Electrons at fillings 1/5, 3/8 and 2/3 of graphene's N = 1 Landau level, with Rytova–Keldysh screening

Spin-polarized electrons on the infinite plane are confined to graphene's N = 1 Landau level, with ν particles per flux quantum. Lengths are in magnetic lengths ℓ, and energies in e²/ℓ. The sheet is polarizable, with screening length 1. The pair potential is v(r) = ∫₀^∞ exp(−z) dz/√(r² + z²), with transform v̂(k) = 2π/(k(1 + k)). The level's form factor is F = 1 − (1/4)x, with x = k². We bound ε, the least interaction energy per particle less the uniform mean field, in this projected model.

Bounds are rounded outwards: lower ones and their terms down, and upper ones (the trial states' energies) up. Gaps and percentages come from the printed numbers.

The guiding centres Rⱼ have a structure factor s = ⟨|Σⱼ exp(ik·Rⱼ)|²⟩/N ≥ 0, averaged over angles and without the mean density's peak. Write x = k² and [f] = ∫s f exp(−x/2) dx. A particle has on average aₘ = 2ν − 2(−1)ᵐ + [Lₘ] ≥ 0 partners of relative angular momentum m, with Laguerre's Lₘ(x). The statistics make aₘ = 0 for even m. Pairs of holes can't be negative in number either, so aₘ ≥ 8 − 4/ν for odd m. With U = (1 − (1/4)x)² v̂/(4π), ε = ε₀ + [U]/2, where ε₀ = −½∫U exp(−x/2) dx = −0.29549, rounded down. Since s ≥ 0, any W ≤ U has [W] ≤ [U]. A certificate is a W whose moment the constraints bound from below. Interval arithmetic proves each inequality for all x > 0.

Those are the pair constraints. For three-fermion operators O, ⟨O†O + OO†⟩ ≥ 0 gives matrix conditions on the same unknowns. T2 is for a pair with odd m and a hole with angular momentum j about it, up to some m + j. Its diagonal is aₘ/4 + [ψ] ≥ 1, where ψ = 2(i!/(i + l)!) xˡ Lᵢ⁽ˡ⁾(x)² exp(−x/2), i = min(m, j) and l = |m − j|. T1 is for three particles, up to some total angular momentum, and starts with 3a₁ + a₃ ≥ 16 − 16/(3ν).

ν = 1/5.
W = 0.1666L₀ + 0.087L₁ + 0.0433L₂ + 0.0175L₃ + 0.0062L₄ + 0.0018L₅ = 0.3224 − 0.2599x + 0.151x²/2 − 0.0603x³/6 + 0.0152x⁴/24 − 0.0018x⁵/120 ≤ U

x | 0.5 | 1 | 1.5 | 2 | 4 | 5.7 | 10 | 13.8
U | 0.3171 | 0.1406 | 0.0717 | 0.0366 | 0 | 0.0112 | 0.0855 | 0.1714
W | 0.2101 | 0.1286 | 0.0716 | 0.0339 | −0.0056 | 0.0111 | 0.0567 | 0.1639

So [W] = 0.2196 − 0.6448ν + 0.087a₁ + 0.0175a₃ + 0.0018a₅, and ε ≥ −0.29549 + 0.04532 = −0.25017.

ν = 3/8.
W = 0.08989L₀ + 0.03965L₁ + 0.01645L₂ + 0.00373L₃ = 0.14972 − 0.08374x + 0.02764x²/2 − 0.00373x³/6 ≤ U

x | 0.5 | 1 | 2 | 2.7 | 4 | 8 | 15
U | 0.3171 | 0.1406 | 0.0366 | 0.0122 | 0 | 0.0462 | 0.2004
W | 0.1112 | 0.0792 | 0.0325 | 0.0121 | −0.0039 | 0.0460 | −0.0950

So [W] ≥ 0.02026 + 0.02846a₁ + 0.00373(3a₁ + a₃ − 16/9), and ε ≥ −0.29549 + 0.01013 = −0.28536.

ν = 2/3. Use T2 for m = 1 and j = 2, with ψ = x(2 − x)² exp(−x/2). The optimum with pair constraints alone violates it, with a₁/4 + [ψ] = 0.926.
W = 0.09604L₀ + 0.0461575L₁ + 0.01374L₂ + 0.00155L₃ + 0.01083ψ = 0.1574875 − 0.0782875x + 0.01839x²/2 − 0.00155x³/6 + 0.01083ψ ≤ U

x | 0.5 | 1 | 2.4 | 4 | 6.1 | 13.2
U | 0.3171 | 0.1406 | 0.0203 | 0 | 0.0161 | 0.1571
W | 0.1301 | 0.0947 | 0.0202 | −0.0016 | 0.0160 | 0.1565

So [W] ≥ 0.01499 + 0.03889(a₁ − 2) + 0.00003(a₃ − 2) + 0.01083(a₁/4 + [ψ] − 1) + 0.00152(3a₁ + a₃ − 8), and ε ≥ −0.29549 + 0.00749 = −0.28800.

Upper bounds come from Hartree–Fock states. Uniform occupation gives νε₀, and each density wave adds its direct energy less its exchange.

State | ν = 1/5 | ν = 3/8 | ν = 2/3
uniform occupation | −0.0590 | −0.1108 | −0.1969
stripes | −0.2033 (period 5.3) | −0.2385 (period 4.5) | −0.2639 (period 4.6)
triangular Wigner crystal | −0.2349 | −0.2556 | −0.2744 (of holes)
triangular crystal of 2-particle bubbles | −0.1786 | −0.2406 | −0.2635 (of holes)
triangular crystal of 3-particle bubbles | – | −0.2170 | −0.2483 (of holes)

Optimized lower bounds follow, first from the pair constraints up to a given m, and last with one group of them left out.

Constraints | ν = 1/5 | ν = 3/8 | ν = 2/3 | Time
s ≥ 0 alone | −0.2955 | −0.2955 | −0.2955 | –
m ≤ 1 | −0.2818 | −0.2930 | −0.2933 | 0.04 s
m ≤ 3 | −0.2562 | −0.2877 | −0.2888 | 0.05 s
m ≤ 5 | −0.2501 | −0.2865 | −0.2888 | 0.05 s
m ≤ 7 | −0.2491 | −0.2865 | −0.2888 | 0.07 s
m ≤ 11 | −0.2491 | −0.2857 | −0.2884 | 0.1 s
m ≤ 15 | −0.2489 | −0.2857 | −0.2883 | 0.2 s
m ≤ 19 | −0.2488 | −0.2857 | −0.2882 | 0.1 s
pairs and T1 to 15 | −0.2488 | −0.2844 | −0.2882 | 0.2 s
pairs and T2 to 4 | −0.2488 | −0.2857 | −0.2877 | 0.1 s
pairs and T2 to 10 | −0.2484 | −0.2800 | −0.2855 | 0.7 s
pairs and T1 to 15 and T2 to 16 | −0.2474 | −0.2791 | −0.2847 | 1.1 s
m ≤ 19 without the statistics' zeros | −0.2489 | −0.2874 | −0.2887 | –
m ≤ 19 without aₘ ≥ 0 | −0.2934 | −0.2939 | −0.2882 | –
m ≤ 19 without hole pairs | – | – | −0.2946 | –

With gaps relative to the best trial state's gain over uniform occupation:
At ν = 1/5, −0.2474 ≤ ε ≤ −0.2349 (7.1%); T1 and T2 close 10% of the gap that pairs leave.
At ν = 3/8, −0.2791 ≤ ε ≤ −0.2556 (16%); T1 and T2 close 22% of the gap that pairs leave.
At ν = 2/3, −0.2847 ≤ ε ≤ −0.2744 (13%); T1 and T2 close 25% of the gap that pairs leave.

The first amplitudes at the relaxations' optima are uncertified, and 0 means under 0.0005.

m | 1 | 3 | 5 | 7
pseudopotential Vₘ | 0.394 | 0.269 | 0.214 | 0.183
ν = 1/5: aₘ with pair constraints | 0 | 0 | 0 | 0.83
with T1 and T2 | 0 | 0 | 0.35 | 1.12
in the best trial state | 0.01 | 0.17 | 0.71 | 1.38
ν = 3/8: aₘ with pair constraints | 0 | 1.37 | 4.63 | 0.57
with T1 and T2 | 0 | 2.42 | 2.13 | 1.06
in the best trial state | 0.46 | 1.80 | 2.13 | 1.34
ν = 2/3: aₘ with pair constraints | 2.00 | 2.19 | 4.47 | 2.45
with T1 and T2 | 2.00 | 2.76 | 3.14 | 2.59
in the best trial state | 2.14 | 2.70 | 3.04 | 2.76